The lowest P° level of four bosons on a centre of charge 6: Temple's bound with correlated Gaussians

Four identical spinless bosons of unit mass and charge −1 move around a fixed charge Z = 6. In the continuum and in atomic units, H = Σᵢ(pᵢ²/2 − 6/rᵢ) + Σᵢ<ⱼ 1/rᵢⱼ. The sector P° has L = 1 and odd parity, with multiplets at E₁ ≤ E₂ ≤ …. Enclose E₁.

Bounds and ranges are rounded outwards (lower ends down, upper ends up), with c and η rounded up, and ρ − U down. The tables' gaps and shares come from the printed numbers.

Without repulsion P° begins with 1s³2p at −58.5; 1s³3p at −56. With hydrogenic orbitals of charge ζ, the repulsion in 1s³2p P° is, in Slater integrals, 3F⁰(1s,1s) + 3F⁰(1s,2p) + G¹(1s,2p) = (15/8 + 59/81 + 112/2187)ζ ≤ 2.6547ζ. So E₁ ≤ (13/8)(ζ² − 12ζ) + 2.6547ζ, or −43.656 at ζ = 5.18. Temple's inequality needs a proved ρ ≤ E₂ above the trial energy U, and −56 falls 12 short of this one. Bazley's inequality 1/r₁₂ ≥ P(P r₁₂ P)⁻¹P gives solvable Hamiltonians below H, where P projects on pairs from a set of hydrogenic and compact Slater-type orbitals. All omitted orbitals of each l are lowered to the first of them (marked ≥) and feel no repulsion, so the lowest state that uses one is infinitely degenerate, and caps every bound.
orbitals | states | cap (core + omitted orbitals) | E₁ ≥ | E₂ ≥
no repulsion | – | – | −58.5 | −56
1s, 2p–3p | 8 | S + ≥4p at −46.853 | −46.917 | −46.853
1s, 2p–5p + 2 compact | 170 | S + ≥6p at −44.949 | −45.641 | −44.968
1s, 2p–5p + 5 compact | 774 | S + ≥6p at −44.446 | −45.117 | −44.459
1s, 2p–5p + 9 compact | 2766 | S + ≥6p at −44.273 | −44.920 | −44.279
1s, 2p–5p + 14 compact | 8446 | S + ≥6p at −44.207 | −44.837 | −44.208
1s, 2p–5p + 25 compact | 56662 | S + ≥6p at −44.157 | −44.771 | −44.157
We take ρ = −44.157.

Let ψ be a normalized sum of Gaussians exp(−Σ aᵢⱼ rᵢ·rⱼ) times one component of a vector u, with u linear in the rᵢ, projected on P°. Put U = ⟨H⟩, R = (H − U)ψ and σ = ‖R‖. No spectrum lies between E₁ and ρ, so ⟨(H − E₁)(H − ρ)⟩ ≥ 0, which is Temple's E₁ ≥ U − σ²/(ρ − U). Gaussians lack cusps, so it can pay to discount R at high momenta. Inserting a weight 1/(H + c) > 0 replaces σ² by (ρ + c)⟨R,(H + c)⁻¹R⟩. Split H into kinetic and potential energy, T + V. In this sector H ≥ −44.771, so a dilation gives 0.9T + V ≥ −44.771/0.9. Hence H + c ≥ 0.1(T + 4) for c = 50.15 ≥ 0.1 × 4 + 44.771/0.9. As (ρ + c)/0.1 ≤ 60.0, the weighted bound is E₁ ≥ U − 60.0η/(ρ − U), for any η ≥ ⟨R,(T + 4)⁻¹R⟩. In ball arithmetic, with gaps relative to a binding energy of about 1.10:
Gaussians | U | ρ − U | σ² | Temple | η | weighted | its gap | seconds
1 | −41.09 | not positive | 972 | no bound | 3.44 | no bound | – | 0.09
8 | −44.545 | 0.388 | 304 | −829 | 0.0740 | −56.0 | 1000% | 1.4
30 | −44.6438 | 0.486 | 112 | −276 | 0.00672 | −45.474 | 75% | 7.4
80 | −44.65111 | 0.494 | 42.7 | −131.1 | 6.06×10⁻⁴ | −44.7248 | 6.7% | 30
200 | −44.651666 | 0.494 | 12.1 | −69.2 | 4.16×10⁻⁵ | −44.65672 | 0.46% | 160
450 | −44.6517020 | 0.494 | 3.12 | −50.97 | 5.39×10⁻⁶ | −44.652357 | 0.060% | 690

To get η, use 1/(T + 4) ≤ 2.61 Σ t·exp(−tT) over t = 0.1, 0.01, …. For three of the bases, here is ⟨R,exp(−tT)R⟩ with its rounded share of the sum. At all smaller t it's replaced by σ².
t | eight Gaussians | 80 Gaussians | 450 Gaussians
0.1 | 0.0367 (13%) | 1.20×10⁻⁴ (5.2%) | 7.55×10⁻⁷ (3.7%)
0.01 | 0.853 (30%) | 0.00525 (23%) | 6.29×10⁻⁵ (30%)
0.001 | 9.31 (33%) | 0.0789 (34%) | 7.49×10⁻⁴ (36%)
10⁻⁴ | 48.1 (17%) | 0.497 (21%) | 0.00355 (17%)
10⁻⁵ | 169 (6.0%) | 2.39 (10%) | 0.0144 (7.0%)
10⁻⁶ | – | 10.2 (4.4%) | 0.0553 (2.7%)
10⁻⁷ | – | – | 0.221 (1.1%)
the rest | 304 (1.2%) | 42.7 (2.0%) | 3.12 (1.7%)

The last bound loses 60.0 × 5.39×10⁻⁶/0.494 = 6.55×10⁻⁴, where Temple's loses 3.12/0.494 = 6.32. Down the ladder the residual's effective kinetic energy σ²/η runs 280, 4100, 17000, 70000, 290000, 580000, against ⟨T⟩ ≈ 44.7. The earlier U lie 1.0, 1.4, 1.2, 0.98 and 0.87 times their η above the last U, whereas the bound has to allow for an error of 121η. The weighted bound first beats the comparison's −44.771 at 80 Gaussians. With ρ = −56, −46.853 or −44.968 there would be no bound. Choosing the share of T and c afresh, the last gap would be 0.15% with ρ = −44.459, 0.077% with ρ = −44.279, 0.066% with ρ = −44.208 and 0.049% if ρ reached −44.043, a separate upper bound on E₂.

Thus −44.652357 ≤ E₁ ≤ −44.6517020, with the lower bound from the weighted column at 450 Gaussians. The P° continuum starts at the lowest S level of three bosons, which a separate calculation puts in [−43.55163, −43.55161]. So E₁ is bound by 1.10007 to 1.10075. By Eckart, at most (U − E₁)/(ρ − E₁) ≤ 6.55×10⁻⁴/0.495 ≤ 0.0014 of ψ's weight is in other levels. Uncertified, ψ has ⟨rᵢ⟩ = 0.6439, ⟨rᵢⱼ⟩ = 1.083, ⟨1/rᵢ⟩ = 4.2144 and ⟨1/rᵢⱼ⟩ = 1.974, so ⟨V⟩ = −24 × 4.2144 + 6 × 1.974 ≈ −89.30.

The same method at other charges:
Z | ρ without repulsion | ρ with Bazley's | Gaussians | U | η | weighted
4 | −24.8889 | −17.4359 | 450 | −17.4237862 | 3.70×10⁻⁶ | no bound
10 | −155.56 | −134.99 | 450 | −138.061455 | 1.16×10⁻⁵ | −138.062306
18 | −504 | −466.02 | 450 | −480.840968 | 3.65×10⁻⁵ | −480.84273